The spin of five strongly repelling electrons on a seven-site cluster with 13 bonds

The seven sites have one orbital each, and the 13 bonds are 1–2–…–7, 1–5, 1–7, 2–5, 2–7, 3–6, 4–7 and 5–7. The Hamiltonian is H = −t Σ hᵢⱼ + U Σ nᵢ↑nᵢ↓, where hᵢⱼ = Σσ (c†ᵢσ cⱼσ + h.c.) hops along a bond. Here t = 1, so energies are in units of t.

This finite Hubbard model holds five electrons, and E(S) is its lowest energy with total spin S. Which spin does the ground state have at large U, and from which U on can that be proved?

Each U that suffices for the proof is rounded up, as are bounds marked ≤. Ratios come from the printed numbers.

The one-electron levels are −3.8898, −0.8992, −0.1718, 0, 1, 1.2099 and 2.7509. The fully polarized state fills the lowest five, for an energy of −3.9608 at any U. Let T be the hopping, P project on states with no doubly occupied site, and Q = 1 − P. At U = ∞ only PTP is left.

S | multiplets in P | in Q | lowest of T | lowest of PTP
1/2 | 105 | 385 | −9.7498 | −5.0817
3/2 | 84 | 140 | −8.8506 | −5.1454
5/2 | 21 | 0 | −3.9608 | −3.9608

The quartet wins at U = ∞, and since that state feels no repulsion, its energy E* ≈ −5.1454 is an upper bound at every U. For another spin, let γ be the height of PTP above E*, and κ the depth of T below E*, so that Q(H − E*)Q ≥ U − κ. With B = QTP, the Schur complement shows that this spin lies above E* once U > κ + ‖B(PTP − E*)⁻¹B†‖, and more crudely once U > κ + ‖B‖²/γ. For S = 1/2 the crude value is about 4.6044 + 23.75/0.0637. Keeping all of QHQ gives the exact U at which the spin passes E*. Each value is rounded up and verified (0.1 s in all), and covers every larger U. S = 5/2 has no states in Q, and stays above E*.

S | κ | γ | ‖B‖² | U that suffices: crude | with the resolvent | with all of QHQ
1/2 | 4.6044 | 0.0637 | 23.75 | 378 | 289 | 282

So the ground state is a quartet for every U ≥ 282. The crude test asks for 1.34 times that, and the resolvent for 1.02 times. The quartet's own energy is lower at finite U, and an upper bound found at one U holds for all smaller U. Using it in place of E* extends the proof a step at a time.

from U | E(3/2) ≤ | first other spin to reach it | proved down to U
282 | −5.2031 | 1/2 | 147
147 | −5.2555 | 1/2 | 102
102 | −5.3031 | 1/2 | 79.1
79.1 | −5.3476 | 1/2 | 65.5
65.5 | −5.3882 | 1/2 | 56.5
56.5 | −5.4254 | 1/2 | 50.1
50.1 | −5.4596 | 1/2 | 45.3
45.3 | −5.4913 | 1/2 | 41.6

Together these prove S = 3/2 for all U ≥ 41.6, where we stop. Uncertified values of E(S) − E*, for the spins that depend on U, are:

U | S = 1/2 | S = 3/2
10 | −1.330 | −1.291
20 | −0.732 | −0.734
50 | −0.280 | −0.315
100 | −0.113 | −0.161
200 | −0.026 | −0.081
500 | 0.028 | −0.033
1000 | 0.046 | −0.016

Other electron numbers N < 7 go the same way.

N | E* | other S | κ | γ | ‖B‖² | U with the resolvent | with all of QHQ
2 | −6.3614 (S = 0) | 1 | −1.5724 | 1.5724 | 0.00 | 0 | 0
3 | −6.5153 (S = 1/2) | 3/2 | −1.5545 | 1.5545 | 0.00 | 0 | 0
4 | −5.9933 (S = 1) | 0 | 3.5847 | 0.0270 | 22.12 | 664 | 657
4 | the same | 2 | −1.0325 | 1.0325 | 0.00 | 0 | 0
6 | −3.0749 (S = 1) | 0 | 6.8467 | 0.2644 | 26.88 | 88.3 | 80.2
6 | the same | 2 | 4.7757 | 0.0557 | 17.75 | 288 | 282
6 | the same | 3 | −0.3240 | 0.3240 | 0.00 | 0 | 0